A two-dimensional donor in a disc with a harmonic potential and a Robin wall: Temple and Lehmann bounds

In effective atomic units, H = −½∇² − 2/r + 2r² acts in the 2D continuum region r < 1.5, with ∂ψ/∂r = −2ψ at r = 1.5. States go as e^(imφ). Enclose E, the lowest level with m = 0. Levels are counted within that sector.

Bounds, including intermediate ones, are rounded outwards (lower ones down, upper ones up). Gaps and percentages come from the printed numbers.

If E < ρ ≤ E₂, the second level, then (H − E)(H − ρ) ≥ 0. That gives Temple's E ≥ ⟨H⟩ − variance/(ρ − ⟨H⟩) whenever ⟨H⟩ < ρ. A polynomial with one node whose local energy Hψ/ψ is proved to exceed 1.88 shows that E₂ does too. Rounding down, take ρ = 1.8.

Put r = 1.5x and write the radial function as f(x). On 0 < x < 1,
  Hf = [−4x f″ − 4f′ − (24 − 81x³)f]/(18x).
The measure is x dx, and f needs f′(1) = −3f(1). In two dimensions ⟨H²⟩ diverges without the cusp f′(0) = −6f(0), so that is imposed too. The first four basis functions are
  f₁ = 5 − 30x + 21x²,  Hf₁ = 64/3 − 28x + (45/2)x² − 135x³ + (189/2)x⁴
  f₂ = 6x² − 5x³,  Hf₂ = −16/3 + 2x + (20/3)x² + 27x⁴ − (45/2)x⁵
  f₃ = 7x³ − 6x⁴,  Hf₃ = −14x + 12x² + 8x³ + (63/2)x⁵ − 27x⁶
  f₄ = 8x⁴ − 7x⁵,  Hf₄ = −(256/9)x² + (254/9)x³ + (28/3)x⁴ + 36x⁶ − (63/2)x⁷
i, j | ⟨fᵢ, fⱼ⟩ | ⟨fᵢ, Hfⱼ⟩ | ⟨Hfᵢ, Hfⱼ⟩
1, 1 | 23/2 | 6341/240 | 204227/1680
1, 2 | −5/2 | −859/140 | −628643/18480
2, 2 | 31/56 | 103/70 | 1636253/166320
1, 3 | −57/28 | −35/6 | −972073/27720
2, 3 | 11/24 | 1363/924 | 7515467/720720
3, 3 | 47/120 | 1003/660 | 407903/34320
1, 4 | −143/84 | −5371/990 | −3491093/98280
2, 4 | 7/18 | 118001/83160 | 35125021/3243240
3, 4 | 337/990 | 77237/51480 | 667847/51480
4, 4 | 199/660 | 351641/231660 | 54670331/3706560

Alone, f₁ has ⟨H⟩ = 6341/2760 ≈ 2.30, which isn't below 1.8, so it gives no lower bound.
The 2×2 secular equation 2184ε² − 16345ε + 23132 = 0 has roots 1.8952 and 5.5889 (rounded up), so E ≤ 1.8952.
The 3×3 secular equation ε³ − 4.46733ε² − 62.3510ε + 127.967 ≈ 0 has roots −7.0171, 1.9034 and 9.5811 (rounded up), so E ≤ −7.0171. Lehmann's vector, which maximizes the Temple bound, is near
  f = 3f₁ + 17f₂ − 6f₃ = 15 − 90x + 165x² − 127x³ + 36x⁴,
  Hf = −80/3 + 34x + (653/6)x² − 453x³ + (1485/2)x⁴ − (1143/2)x⁵ + 162x⁶,
with ⟨H⟩ = 2001/4862 ≈ 0.412 and variance 12.718. Subtracting 12.718/1.388 ≈ 9.16 gives E ≥ −8.75.
The 4×4 secular equation ε⁴ − 25.0113ε³ − 8.52835ε² + 1569.22ε − 2769.75 ≈ 0 has roots −7.7911, 1.8827, 8.3762 and 22.544 (rounded up), so E ≤ −7.7911. Lehmann's vector is near
  f = 3f₁ + 28f₂ − 24f₃ + 8f₄ = 15 − 90x + 231x² − 308x³ + 208x⁴ − 56x⁵,
  Hf = −256/3 + 308x − (4705/18)x² − (3341/9)x³ + (6685/6)x⁴ − 1386x⁵ + 936x⁶ − 252x⁷,
with ⟨H⟩ ≈ −7.7360 and variance 1.814. Subtracting 1.814/9.536 ≈ 0.1902 gives E ≥ −7.927.

More polynomials close the gap, which is given relative to Δ = E₂ − E ≈ 9.70:
functions | Ritz upper | Temple with Ritz's vector | Lehmann lower | gap/Δ | seconds
1 | 2.30 | no bound | no bound | – | 0.001
2 | 1.90 | no bound | no bound | – | 0.003
3 | −7.0 | −9.6 | −8.8 | 0.19 | 0.004
4 | −7.79 | −7.94 | −7.93 | 0.014 | 0.005
6 | −7.82096 | −7.82155 | −7.82149 | 5.5e-5 | 0.008
8 | −7.8210160 | −7.8210173 | −7.8210171 | 1.1e-7 | 0.01
11 | −7.821016066219 | −7.821016066267 | −7.821016066253 | 3.5e-12 | 0.02

At ρ = 1.8, raising the lower bound from −7.93 to −7.821016066253 closes 78% of the 4-function gap.

The sector's lowest level of H + g/r is concave in g, with slope ⟨1/r⟩. Local-energy bounds put it above −7.024 at g = 0.1, above −8.657 at g = −0.1 and below −7.821 at g = 0. The two chords give 7.97 ≤ ⟨1/r⟩ ≤ 8.36.